A one-dimensional cluster ABCD with contact forces

The real line holds one particle A of mass 1, one particle B of mass 1, one particle C of mass 1 and one particle D of mass 4. H = Σpᵢ²/2mᵢ + Σgᵢⱼδ(xᵢ − xⱼ) over six pairs (ħ = 1), where g(AB) = −3, g(AC) = 1, g(AD) = −4, g(BC) = −2, g(BD) = −1 and g(CD) = 2. Is ABCD stable, and where is the bottom E of its spectrum?

Decimal bounds are rounded outwards (lower ones down, upper ones up). Percentages come from the printed bounds.

A pair of reduced mass μ has the cusp exp(−κ|x|), with κ = −μg: κ(AB) = 3 × 1/2 = 3/2, κ(AC) = −1 × 1/2 = −1/2, κ(AD) = 4 × 4/5 = 16/5, κ(BC) = 2 × 1/2 = 1, κ(BD) = 1 × 4/5 = 4/5 and κ(CD) = −2 × 4/5 = −8/5. So AB is bound at −½ × 3/2 × 3 = −9/4, AD is bound at −½ × 16/5 × 4 = −32/5, BC is bound at −½ × 1 × 2 = −1 and BD is bound at −½ × 4/5 × 1 = −2/5.

Hall–Post: the internal kinetic energy is the sum of the pairs' relative ones with weights (mᵢ + mⱼ)/7, and each weight divides that pair's energy. Dropping the AC and CD repulsion leaves E ≥ −(9/4)/(2/7) − (32/5)/(5/7) − 1/(2/7) − (2/5)/(5/7) = −4179/200 = −20.8950.

Barta: E is at least the least Hψ/ψ of any positive ψ. The product ψ of the six cusps cancels every δ, and decays in each gap at the rate a = Σκ of the pairs spanning it. With vᵢ = −∂ᵢ ln ψ/mᵢ, the twelve orderings up to reflection have
ordering | a | v | Hψ/ψ = −Σ½mv²
ABCD | 21/5, 9/2, 12/5 | −21/5, −3/10, 21/10, 3/5 | −1179/100
ABDC | 21/5, 9/2, −11/10 | −21/5, −3/10, 7/5, −11/10 | −1339/100
ACBD | 21/5, 41/10, 12/5 | −21/5, 1/10, 17/10, 3/5 | −1099/100
ACDB | 21/5, 41/10, 33/10 | −21/5, 1/10, 1/5, 33/10 | −287/20
ADBC | 21/5, 1/5, −11/10 | −21/5, 1, 13/10, −11/10 | −1227/100
ADCB | 21/5, 1/5, 33/10 | −21/5, 1, −31/10, 33/10 | −2107/100
BACD | 33/10, 9/2, 12/5 | −33/10, −6/5, 21/10, 3/5 | −909/100
BADC | 33/10, 9/2, −11/10 | −33/10, −6/5, 7/5, −11/10 | −1069/100
BCAD | 33/10, 1/5, 12/5 | −33/10, 31/10, −11/5, 3/5 | −1339/100
BDAC | 33/10, 41/10, −11/10 | −33/10, −1/5, 26/5, −11/10 | −393/20
CABD | −11/10, 41/10, 12/5 | 11/10, −26/5, 17/10, 3/5 | −1629/100
CBAD | −11/10, 1/5, 12/5 | 11/10, −13/10, −11/5, 3/5 | −459/100
The least value, in ADCB, proves E ≥ −2107/100 = −21.0700. The rate between C and ABD is −11/10, so ψ is not normalizable and is no trial state.

The v need not be a gradient. Squaring ∂ᵢ + mᵢvᵢ proves E ≥ −max Σ½mv² whenever the separation speeds of two neighbours, before and after their exchange, add up to at least −2g: 6 for AB, −2 for AC, 8 for AD, 4 for BC, 2 for BD and −4 for CD. The optimum rounds to this, with v reversed and negated in mirror images.
ordering | v | Σ½mv²
ABCD | −3.7, 0.33, 2.3, 0.27 | 9.69025
ABDC | −4.35, 0.26, 1.03, 0 | 11.61685
ACBD | −3.63, −0.81, 1.58, 0.71 | 9.1729
ACDB | −2.61, 0.18, −0.21, 3.24 | 8.75925
ADBC | −4.32, 0.38, 1.61, 1.18 | 11.61225
ADCB | −3.28, 0.82, −2.21, 2.22 | 11.63025
BACD | −3.32, −1.03, 2.68, 0.41 | 9.96905
BADC | −3.42, −2.03, 1.36, 0 | 11.60785
BCAD | −2.35, 2.35, −3.12, 0.78 | 11.6065
BDAC | −2.28, −0.47, 4.14, 0 | 11.6108
CABD | 0, −4.4, 0.73, 0.92 | 11.63925
CBAD | −1.91, −2.61, −1.74, 1.56 | 11.6111
In BDAC, for instance, BD has 1.81 + 0.19 = 2 with DBAC, DA has 4.61 + 3.39 = 8 with BADC and AC has −4.14 + 2.79 = −1.35 with BDCA. Hence E ≥ −11.63925.

For an upper bound, let the rate in a gap depend freely on the two groups that it separates: a = 4.4 for A–BCD, 2.6 for B–ACD, 0.01 for C–ABD, 4.4 for D–ABC, 4.5 for AB–CD, 4.4 for AC–BD and 2.6 for AD–BC.
ordering | probability, rounded to sum to 1 | v | Σ½mv² | contacts Σga
ABCD | 0.0003 | −4.4, −0.1, 0.1, 1.1 | 12.11 | −13.2 − 9 + 8.8 = −13.4
ABDC | 0.1119 | −4.4, −0.1, 1.1225, 0.01 | 12.21 | −13.2 − 4.5 + 0.02 = −17.68
ACBD | 0.0003 | −4.4, 0, 0, 1.1 | 12.10 | 4.4 − 8.8 − 4.4 = −8.8
ACDB | 0.0004 | −4.4, 0, 0.45, 2.6 | 13.47 | 4.4 + 8.8 − 2.6 = 10.6
ADBC | 0.1938 | −4.4, 0.45, 2.59, 0.01 | 13.44 | −17.6 − 2.6 − 0.02 = −20.22
ADCB | 0.0007 | −4.4, 0.45, 0, 2.6 | 13.47 | −17.6 + 5.2 − 5.2 = −17.6
BACD | 0.0004 | −2.6, −1.9, 0.1, 1.1 | 7.610 | −7.8 + 4.5 + 8.8 = 5.5
BADC | 0.1894 | −2.6, −1.9, 1.1225, 0.01 | 7.705 | −7.8 − 18 + 0.02 = −25.78
BCAD | 0.0007 | −2.6, 0, −1.8, 1.1 | 7.420 | −5.2 + 2.6 − 17.6 = −20.2
BDAC | 0.1938 | −2.6, −0.45, 4.39, 0.01 | 13.42 | −2.6 − 17.6 + 0.01 = −20.19
CABD | 0.1145 | −0.01, −4.39, 0, 1.1 | 12.06 | 0.01 − 13.2 − 4.4 = −17.59
CBAD | 0.1938 | −0.01, −2.59, −1.8, 1.1 | 7.394 | −0.02 − 7.8 − 17.6 = −25.42
The unrounded entries give E ≤ −10.7842, and sums of 3, 8 and 24 such functions give −10.8076, −10.8604 and −10.8766 (0.71 s).

Against E ≤ −10.8766, relative gaps are 92% for Hall–Post, 94% for Barta and 6.8% for the unrounded v, whose bound is −11.6159 (10 ms). Dropping the AC repulsion lowers that to −11.634. Dropping the CD repulsion lowers that to −11.785.

The same bound on the fragments gives thresholds of at least −11.0512 for C + ABD, −37/5 for AD + BC, at least −6.4001 for B + ACD, at least −2.9889 for D + ABC, −9/4 for AB + CD, at least −1.3564 for A + BCD and −2/5 for AC + BD. The upper bound is not below the value for C + ABD, so stability is left open.